Charge transfer with three strictly correlated electrons on 7 sites of a square lattice

A finite lattice model has three electrons, at most one per site. The sites are A (0,0), B (0,1), C (4,0), D (5,0), E (6,0), F (4,1), G (6,1):

  A       C D E
  B       F   G

The Coulomb pair energy 60/r is rounded to w = 60, 42, 30, 27, 15, 15, 12, 12, 10, 10 at squared distances r² = 1, 2, 4, 5, 16, 17, 25, 26, 36, 37. For 0 ≤ x ≤ 0.9 the mean occupations are ρ = A 0.15, B x, C 0.55, D 0.9 − x, E 0.5, F 0.45, G 0.45. A plan is a mixture of configurations (lists of occupied sites) with these means, and V(x) is the least mean repulsion of any plan.

The pair energies are
   B  C  D  E  F  G
A 60 15 12 10 15 10
B    15 12 10 15 10
C       60 30 60 27
D          60 42 42
E             27 60
F                30

Lower bounds. For a potential u on the sites, let c be the least of repulsion minus summed u over the 35 configurations. Averaging over a plan gives V(x) ≥ c + Σ u_i ρ_i(x), a line of slope u_B − u_D. Each u below is optimal at the stated x, and a configuration that attains c is in brackets.
1. At x = 0, u = (0, 0, 65, 89, 60, 50, 45) has c = 55 − 125 = −70 (ACE) and Σuρ = 188.6 − 89x, so V ≥ 118.6 − 89x.
2. At x = 0.9, u = (38, 38, 26, 20, 3, 23, 0) has c = 90 − 102 = −12 (ABC) and Σuρ = 49.85 + 18x, so V ≥ 37.85 + 18x.
3. Lines 1 and 2 cross at x ≈ 0.75, where u = (0, 0, 53, 65, 48, 50, 45) has c = 55 − 101 = −46 (ACE) and Σuρ = 154.4 − 65x, so V ≥ 108.4 − 65x.
4. Lines 1 and 3 cross at x ≈ 0.43, where u = (0, 0, 65, 77, 48, 50, 45) has c = 55 − 113 = −58 (ACE) and Σuρ = 171.8 − 77x, so V ≥ 113.8 − 77x.

Upper bounds. At both ends, and wherever the highest line changes, a plan attains it:
x = 0: 0.45 CDG + 0.4 DEF + 0.1 ACE + 0.05 ADF costs 0.45·129 + 0.4·129 + 0.1·55 + 0.05·69 = 118.6.
Lines 1 and 4, x = 4.8/12 = 0.4: 0.4 BCE + 0.4 DFG + 0.1 ACE + 0.05 ADF + 0.05 CDG costs 0.4·55 + 0.4·114 + 0.1·55 + 0.05·69 + 0.05·129 = 83.
Lines 4 and 3, x = 5.4/12 = 0.45: 0.45 BCE + 0.4 DFG + 0.05 ACE + 0.05 ACG + 0.05 ADF costs 0.45·55 + 0.4·114 + 0.05·55 + 0.05·52 + 0.05·69 = 79.15.
Lines 3 and 2, x = 70.55/83 = 0.85: 0.4 BEF + 0.35 BCG + 0.1 ACG + 0.1 BCE + 0.05 ADF costs 0.4·52 + 0.35·52 + 0.1·52 + 0.1·55 + 0.05·69 = 53.15.
x = 0.9: 0.45 BEF + 0.35 BCG + 0.1 ACG + 0.05 ABC + 0.05 BCE costs 0.45·52 + 0.35·52 + 0.1·52 + 0.05·90 + 0.05·55 = 54.05.
Mixing neighbouring plans attains it in between, so V is exact throughout. Its greatest sag below its end-to-end chord is 7.18, and relative to that the largest gap was 110% with 2 lines and 4.2% with 3.

At a kink two potentials are optimal, so their difference stops a combination of counts n from fluctuating:
x | slope | in every optimal plan
0.4 | −89 → −77 | n(DE) = 1
0.45 | −77 → −65 | n(CD) = 1
0.85 | −65 → 18 | 83n(AB) + 18n(CF) = 101
For any bias b between −65 and 18, V(x) − bx is least at x = 0.85.